Zero-point energy of ⁸⁰Se₂ from local energies

The ³Σ⁻ state of ⁸⁰Se₂, not rotating and with electron spin ignored, is modelled in cm⁻¹ on the whole line by

H = −0.9492 d²/dx² + V, V = 39200y² + 1600y⁴, y = 1 − e⁻ˣ < 1.

Here x = 1.5(r − 2.189) for a bond length r in Å, and the reduced mass 39.958 u gives the kinetic coefficient K = 0.9492. V was fitted to CCSD(T)/def2-TZVPP energies from 1.99 to 2.47 Å (rms error 0.8 cm⁻¹ about its unrounded minimum) and made to keep a single well outside that range; the rounded numbers define H.

Enclose the lowest eigenvalue E₀, and test the spectroscopic formulas for ⁸⁰Se₂ against it. All claims are about this model, not about experiment.

Bounds, including any figure marked "at least", are rounded outwards (lower ones down, upper ones up). Slacks and percentages come from the printed numbers.

Expanding, V = 39200(x² − x³ + 0.6241x⁴ + …). Perturbation theory then gives levels Y₀₀ + ωₑ(v + ½) − ωₑxₑ(v + ½)², with ωₑ = 2√(0.9492·39200) = 385.7908242, ωₑxₑ = 0.8910857 and Dunham's constant Y₀₀ = 0.0145286.

A Morse curve D(y − η)² has levels (2v + 1)√(KD)(1 − η) − K(v + ½)². With D = 39210 and η = 0, V minus that curve is about −10y² + 1600y⁴, which is at least −0.016 (lowest at y = 0.056). So

E₀ ≥ √(0.9492·39210) − 0.9492/4 − 0.016 ≥ 192.666.

For A = d/dx + W(y), H = K A†A + U with U = V − KW² + K(1 − y)dW/dy, so E₀ ≥ min U. A linear W repeats the Morse comparison. A term wy² in W keeps U bounded below for |w| < √(1600/0.9492) = 41.1. Take

W = −0.5 + 203.24y,
U ≈ 192.6781 − 8.128y² + 1600y⁴.

U has minima 192.6678 at y = −0.050 and 192.6678 at y = 0.050, so E₀ ≥ 192.667. That removes 4.7% of the Morse bound's slack. It is still 0.020 under the best upper bound below, 192.6871114. In an uncertified grid solution the discarded K⟨A†A⟩ accounts for under 10⁻⁵ cm⁻¹, and the rest is the mean of U above the bound.

From above, take φ = exp(−202.8x − 203.3e⁻ˣ). Integrating by parts, 406.6⟨yⁿ⁺¹⟩ = (1 − n)⟨yⁿ⟩ + n⟨yⁿ⁻¹⟩, so ⟨y⟩ = 0.002459, ⟨y²⟩ = 0.002459419577, ⟨y³⟩ = 6.049×10⁻⁶ and ⟨y⁴⟩ = 1.811648×10⁻⁵. The kinetic energy is 0.9492·202.8/2, and

E₀ ≤ ⟨H⟩ ≈ 96.24888000 + 96.40924742 + 0.02898637, at most 192.6871138.

The local energy Hφ/φ ≈ 192.735 − 31.28y² + 1600y⁴ has variance σ² = 0.0030508. Also V ≥ 39200y², which puts E₁ above 576.5. Temple's inequality, E₀ ≥ ⟨H⟩ − σ²/(E₁ − ⟨H⟩), then lowers ⟨H⟩ by 0.0030508/(576.5 − 192.6871138) ≈ 0.00000795, to E₀ ≥ 192.6871058.

Now multiply φ by a polynomial F(y). Any positive ψ gives Barta's bound E₀ ≥ min Hψ/ψ, which is the factorization with W = −ψ′/ψ; a linear program chooses F for it. Temple's bound uses the F of lowest energy (Ritz's). Each slack is the distance below 192.6871114, relative to the anharmonic shift |E₀ − ωₑ/2| = 0.208.

degree ≤ | Barta | slack | Temple | slack | Ritz (upper) | time
0 | 192.58 | 51% | 192.6871058 | 0.0027% | 192.6871138 | 200 ms
2 | 192.667 | 9.7% | 192.6871065 | 0.0024% | 192.6871129 | 400 ms
4 | barely better | – | 192.6871112 | 9.6×10⁻⁵% | 192.6871114 | 0.96 s
6 | 192.68681 | 0.14% | 192.6871113 | 4.8×10⁻⁵% | 192.6871114 | 700 ms
8 | 192.6871056 | 0.0028% | 192.6871113 | 4.8×10⁻⁵% | 192.6871114 | 1.4 s

Barta's certificate for degree ≤ 6 is F = 1 + 0.0001022y + 0.02541y² + 0.02353y³ − 1.0224y⁴ − 0.757y⁵ + 0.731y⁶. Its local energy dips to 192.686815 at y = −0.094, 192.686816 at y = −0.006 and 192.686816 at y = 0.077, while φ has an rms width of 0.050 in y. Sturm's theorem shows that neither F nor (H − 192.68681)(Fφ)/φ has a root with y ≤ 1.

No Barta bound in the table passes Temple's for φ alone. For ⁸⁰Se₂ the best enclosure is 192.6871113 ≤ E₀ ≤ 192.6871114 cm⁻¹. Hence ωₑ/2 = 192.895 is too high by at least 0.20, ωₑ/2 − ωₑxₑ/4 = 192.6726 is too low by at least 0.014 and ωₑ/2 − ωₑxₑ/4 + Y₀₀ = 192.6871693 is too high by at least 5.7×10⁻⁵.

Gaps and ratios use the printed bounds unless stated. Intermediate decimals and uncertified values are each rounded from full precision, but the tested formulas use the printed constants. The final lower bound is the table's at degree 6, and the worked certificates are lower rungs.